Order of two Bloch levels at Γ in a face-centred cubic lattice with space group Fm3̄c

A particle in the infinite continuum has H = −∇² + V, with

V = 8 C₁ − 1.5 C₂
C₁ = cos 2x cos 2y cos 2z
C₂ = cos 5x cos 3y cos z − cos 5x cos y cos 3z + cyclic

Lengths are in units of a/2π and energies of (2πħ/a)²/2m, for a cube of side a. Reciprocal vectors G = (h, j, l) have integer entries that are all even or all odd, and |G|² = h² + j² + l².

At Bloch vector k = (0, 0, 0), sector A is even under (x, y, z) → (−x, y, z), and odd under (−y, −x + π, z) and (−z, y + π, −x). Sector B is odd under (−y, −x + π, z), (−z, y + π, −x) and (−x, y, z). Bound their lowest levels, E_A and E_B, and Δ = E_B − E_A. “+ cyclic” adds the two images, under x → y → z → x, of all the terms before it in its sum.

Bounds are rounded outwards (lower ones down, upper ones up), and each term in a sum's upper bound is rounded up. Percentages and bounds on Δ come from the printed numbers.

Term by term V ≥ −(8×1 + 1.5×6) = −17, and subdividing the cell proves V ≥ v = −8.01.

Sector A has symmetrized waves of kinetic energy 3, 11, 19, …, of which eight are needed.

function | kinetic energy t | mean square
f₁ = cos x cos y cos z | 3 | 1/8
f₂ = cos 3x cos y cos z + cyclic | 11 | 3/8
f₃ = cos 3x cos 3y cos z + cyclic | 19 | 3/8
f₄ = cos 4x cos 2y − cos 4x cos 2z + cyclic | 20 | 3/2
f₅ = cos 3x cos 3y cos 3z | 27 | 1/8
f₆ = cos 6x cos 2y − cos 6x cos 2z + cyclic | 40 | 3/2
f₇ = cos 6x cos 4y − cos 6x cos 4z + cyclic | 52 | 3/2
f₈ = cos 6x cos 4y cos 2z − cos 6x cos 2y cos 4z + cyclic | 56 | 3/4

C₁f₁ = (1/8) f₁ + (1/8) f₂ + (1/8) f₃ + (1/8) f₅
C₂f₁ = (1/8) f₄ + (1/8) f₆ + (1/8) f₇ + (1/8) f₈
Vf₁ = f₁ + f₂ + f₃ − 0.1875 f₄ + f₅ − 0.1875 f₆ − 0.1875 f₇ − 0.1875 f₈

So f₁ has energy θ = 3 + 1 = 4, and squared couplings (after normalization) w₂ = 1²×3 = 3, w₃ = 1²×3 = 3, w₄ = 0.1875²×12 = 0.421875, w₅ = 1² = 1, w₆ = 0.1875²×12 = 0.421875, w₇ = 0.1875²×12 = 0.421875 and w₈ = 0.1875²×6 = 0.2109375. W = V − v is nonnegative with mean 9.01 in f₁, so Cauchy–Schwarz gives W ≥ |Wf₁⟩⟨Wf₁|/⟨f₁, Wf₁⟩ (Aronszajn). This rank-one term lifts the lowest level of −∇² + v from −5.01 to at least E, for any E between that and the next level, 2.99, at which Σ w/(t + v − E) ≤ 9.01²/(E + 5.01) − 9.01. At E = 1.78 the left side is 3/1.21 + 3/9.21 + 0.421875/10.21 + 1/17.21 + 0.421875/30.21 + 0.421875/42.21 + 0.2109375/46.21 ≤ 2.480 + 0.326 + 0.042 + 0.059 + 0.014 + 0.010 + 0.005 = 2.936 and the right is at least 2.945, so E_A ≥ 1.78. V averages 2 in f₂, so f₁ + u f₂ has energy (4 + 6 u + 39 u²)/(1 + 3 u²), and u = −0.11 gives E_A ≤ 3.68.

Sector B starts at t = 3, 11, 19, …, of which five are needed.

function | t | mean square
g₁ = sin x sin y sin z | 3 | 1/8
g₂ = sin 3x sin y sin z + cyclic | 11 | 3/8
g₃ = sin 3x sin 3y sin z + cyclic | 19 | 3/8
g₄ = sin 3x sin 3y sin 3z | 27 | 1/8
g₅ = sin 6x sin 4y sin 2z − sin 6x sin 2y sin 4z + cyclic | 56 | 3/4

C₁g₁ = −(1/8) g₁ + (1/8) g₂ − (1/8) g₃ + (1/8) g₄
C₂g₁ = (1/8) g₅
Vg₁ = −g₁ + g₂ − g₃ + g₄ − 0.1875 g₅

Here θ = 3 − 1 = 2, and w₂ = 1²×3 = 3, w₃ = 1²×3 = 3, w₄ = 1² = 1 and w₅ = 0.1875²×6 = 0.2109375. Now W has mean 7.01, and E = 0.66 lies between −5.01 and 2.99. The sum is 3/2.33 + 3/10.33 + 1/18.33 + 0.2109375/47.33 ≤ 1.288 + 0.291 + 0.055 + 0.005 = 1.639, against 7.01²/5.67 − 7.01 ≥ 1.656, so E_B ≥ 0.66. V averages −2 in g₂, so g₁ + u g₂ has energy (2 + 6 u + 27 u²)/(1 + 3 u²), and u = −0.14 gives E_B ≤ 1.60.

So far −3.02 ≤ Δ ≤ −0.18, which already puts B lower. Now let P project on a sector's n functions of least kinetic energy, listed above or not. Ritz's upper bound ignores the rest. Schur's lower bound keeps the couplings to them, but lowers V to −8.01 among them. Aronszajn's lowers W = V + 8.01 ≥ 0 to WP(PWP)⁻¹PW, and also bounds the second level, which Temple's inequality needs.

sector | n | Ritz (upper) | Schur | Aronszajn | Temple | (upper − best lower)/splitting | time
A | 1 | 4.00 | 1.51 | 1.78 | −4.86 | 107% | 3 ms
A | 3 | 3.53 | 3.33 | 3.34 | 3.12 | 9.2% | 2 ms
A | 7 | 3.436 | 3.388 | 3.389 | 3.266 | 2.3% | 3 ms
A | 16 | 3.39738 | 3.39704 | 3.39705 | 3.39459 | 0.016% | 3 ms
A | 36 | 3.3970840 | 3.3970749 | 3.3970749 | 3.3969669 | 0.00044% | 5 ms
B | 1 | 2.00 | 0.46 | 0.66 | −1.12 | 65% | 4 ms
B | 3 | 1.387 | 1.308 | 1.311 | 1.187 | 3.7% | 4 ms
B | 7 | 1.3305 | 1.3271 | 1.3272 | 1.3114 | 0.16% | 4 ms
B | 17 | 1.3276769 | 1.3276718 | 1.3276718 | 1.3276105 | 0.00025% | 4 ms

Hence −2.0694122 ≤ Δ ≤ −2.0693980, and B is lower. Among all the levels at this k (uncertified), E_A is band 9 and E_B is band 5.

First-order perturbation theory gives Δ = −2. Second order gives 4 − 3/8 − 3/16 − 0.421875/17 − 1/24 − 0.421875/37 − 0.421875/49 − 0.2109375/53 ≈ 3.347 for A, which is provably too low, by about 2.4% of |Δ|. For B it gives 2 − 3/8 − 3/16 − 1/24 − 0.2109375/53 ≈ 1.392, which is provably too high, by about 3.1% of |Δ|.

Against E_B ≈ 1.327672 (from a more precise calculation), at n = 7 the Ritz value, 1.330445, is 0.002773 too high and the Schur bound, 1.327186, is 0.000486 too low. The omitted part of the state has mean kinetic energy 55 and mean potential −0.1 (uncertified), where the bound assumes −8.01. Giving every omitted function the least of their kinetic energies, 51, makes the Schur bound 1.326848, which multiplies its error by 1.7. Using the floor −17 instead makes the Schur bound 1.326383, which multiplies its error by 2.7.